Four bosons on a ring with a sideways force

Four bosons (ħ = m = 1) move in the continuum on a ring of circumference 8, with −4 ≤ x ≤ 4, in the potential v(x) = −0.5 cos(πx/4). They have the softened dipolar repulsion w(r) = 0.5/(r² + 1)^(3/2) along the chord r = (8/π)|sin(πΔx/8)|. E is the lowest level without flux. What does a flux Φ of half a quantum do?

Bounds, including those on w and one-particle levels, are rounded outwards (lower ones down, upper ones up). Gaps come from the printed numbers.

The lowest one-particle levels are:
Φ | orbital | free wavenumber | energy to first order in v | certified at least
0 | 1 | 0 | 0 + 0 | −0.245
0 | 2, 3 | ±(1/4)π | 0.308 + 0 ± 0 | 0.243, 0.481
0 | 4, 5 | ±(1/2)π | 1.234 + 0 ± 0 | 1.257, 1.264
½ | 1, 2 | ±(1/8)π | 0.077 + 0 ± 0.250 | −0.242, 0.192
Dropping w gives E ≥ −4 × 0.245 = −0.980, and w ≥ w(8/π) ≥ 0.024 for each of six pairs raises that to −0.836.

A preliminary trial state gives E ≤ 0.16. Bazley's inequality w ≥ P[P(w + c)⁻¹P]⁻¹P − c holds for any projection P and shift c > 0. If P keeps the orbital products with energy under the cutoff 0.16 + 6c, all others stay at or above 0.16, and a finite matrix gives the bound. Projected singly, the pairs in the orbitals (1,1,1,1), even or odd under exchange, would trade means for harmonic means:
pair | number | ⟨w⟩ | 1/⟨1/(w + 0.1)⟩ − 0.1
(1,1) even | 6 | 0.225 | 0.150
First order is about −0.980 + 6 × 0.225 ≈ 0.370. The cutoff 0.76 keeps ten states and gives 0.029. The best trial state's main configurations in the first eight orbitals have these uncertified weights.
orbitals | energy | in that matrix's lowest state | in the best trial state
(1,1,1,1) | −4 × 0.245 = −0.980 | 0.8321 | 0.7550
(1,1,1,3) | −3 × 0.245 + 0.481 = −0.254 | 0.1362 | 0.2045
(1,1,2,2) | −2 × 0.245 + 2 × 0.243 = −0.004 | 0.0270 | 0.0322
(1,1,1,5) | −3 × 0.245 + 1.264 = 0.529 | 0.0041 | 0.0025
(1,2,2,3) | −0.245 + 2 × 0.243 + 0.481 = 0.722 | 0.0005 | 0.0014
(1,1,3,3) | −2 × 0.245 + 2 × 0.481 = 0.472 | 0.0001 | 0.0008
(1,1,4,4) | −2 × 0.245 + 2 × 1.257 = 2.024 | left out | 0.0006
all others | – | under 0.0005 | 0.0030

Rayleigh–Ritz gives upper bounds, and gaps are relative to w's effect, 1.14.
c | cutoff | states | lower | upper | gap | time
0.1 | 0.76 | 10 | 0.02 | 0.17 | 13% | 50 ms
0.3 | 1.96 | 25 | 0.111 | 0.164 | 4.6% | 60 ms
0.7 | 4.36 | 99 | 0.1489 | 0.1574 | 0.75% | 80 ms
1.5 | 9.16 | 327 | 0.1552 | 0.1565 | 0.11% | 0.15 s
3 | 18.16 | 1109 | 0.156229 | 0.156303 | 0.0065% | 1.1 s
At the fixed cutoff 9.16, c = 0.075 gives 0.1487, c = 0.75 gives 0.1543, c = 1.5 gives 0.1552 and c = 1.65 gives only the omitted states' 9.16 − 6 × 1.65 = −0.74. Altogether 0.156229 ≤ E ≤ 0.156303.

The same method encloses the other state.
state | bound without w | main orbitals and weight | lower | upper | minus E
lowest level at Φ = ½ | −0.968 | (1,1,1,1), 83% | 0.229595 | 0.229646 | [0.073292, 0.073417]
The flux raises the ground state by between 0.073292 and 0.073417.

Other repulsions give:
w | ground state at Φ = 0 | at Φ = ½ | shift
0.05/(r² + 1)^(3/2) | [−0.84681, −0.84679] | [−0.83151, −0.83148] | [0.01528, 0.01533]
0.125/(r² + 1)^(3/2) | [−0.65582, −0.65575] | [−0.63480, −0.63473] | [0.02095, 0.02109]
0.25/(r² + 1)^(3/2) | [−0.35935, −0.35917] | [−0.32530, −0.32510] | [0.03387, 0.03425]
0.75/(r² + 1)^(3/2) | [0.58738, 0.58787] | [0.71011, 0.71060] | [0.12224, 0.12322]